Building the Kantorovich potential of three electrons on 6 sites of a triangular lattice

A finite lattice model has three electrons, at most one per site. Along two unit vectors at 60°, the sites are A (0,0), B (1,0), C (1,1), D (2,1), E (0,2), F (1,2):

  A B
     C D
    E F

The Coulomb pair energy 36/r is rounded to w = 36, 21, 18, 14 at squared distances r² = 1, 3, 4, 7. The mean occupations are ρ = A 0.35, B 0.55, C 0.7, D 0.4, E 0.2, F 0.8. A plan is a mixture of configurations (lists of occupied sites) with these means, and V is the least mean repulsion of any plan. No quantum state with these occupations has less.

The pair energies are
   B  C  D  E  F
A 36 21 14 18 14
B    36 21 21 18
C       36 36 36
D          21 36
E             36

Given any potential u on the sites, call a configuration's repulsion minus its sum of u its net energy. If c is the lowest of the 20 net energies, averaging gives V ≥ c + Σ u_i ρ_i. Start from the Hartree potential Σ_{j≠i} w_ij ρ_j, rounded: u = A 55, B 65, C 78, D 75, E 80, F 62. The lowest are ADE, BDE, with c = 53 − 55 − 75 − 80 = −157, so V ≥ −157 + 205.2 = 48.2.

If every lowest configuration has at most k electrons in a set S, but ρ(S) > k, raising u on S by δ gains δ(ρ(S) − k), until a fuller configuration ties. Each step scans many sets for an S with a large gain. It lists the configurations that are lowest, then one that ties with them soonest and its present net energy.
1. S = BCF has ρ = 2.05 but gets at most 1 from ADE, BDE. BCF has 3 there, at 90 − 65 − 78 − 62 = −115, so δ = 42/2 = 21. Now u = (55, 86, 99, 75, 80, 83), c = −178, V ≥ 70.25.
2. S = ACDEF has ρ = 2.45 but gets 2 from BCF, BDE. ACF has 3 there, at 71 − 55 − 99 − 83 = −166, so δ = 12. Now u = (67, 86, 111, 87, 92, 95), c = −202, V ≥ 75.65.
3. S = DF has ρ = 1.2 but gets 1 from ACF, BCF, BDE. BDF has 2 there, at 75 − 86 − 87 − 95 = −193, so δ = 9. Now u = (67, 86, 111, 96, 92, 104), c = −211, V ≥ 77.45.
4. S = CD has ρ = 1.1 but gets 1 from ACF, BCF, BDE, BDF. CDE has 2 there, at 93 − 111 − 96 − 92 = −206, so δ = 5. Now u = (67, 86, 116, 101, 92, 104), c = −216, V ≥ 77.95.

The lowest configurations can now be mixed into ρ, and such a plan attains the bound:
probability | configuration | repulsion | sum of u
0.35 | ACF | 21 + 14 + 36 = 71 | 287
0.25 | BCF | 36 + 18 + 36 = 90 | 306
0.2 | BDF | 21 + 18 + 36 = 75 | 291
0.1 | BDE | 21 + 21 + 21 = 63 | 279
0.1 | CDE | 36 + 36 + 21 = 93 | 309
Hence V = 0.35·71 + 0.25·90 + 0.2·75 + 0.1·63 + 0.1·93 = 77.95, which is 24.22 below the mean field, Σ_{i<j} w_ij ρ_i ρ_j ≈ 102.17. Relative to that 24.22, the gap was 123% initially, 32% after step 1, 9.5% after step 2 and 2.1% after step 3.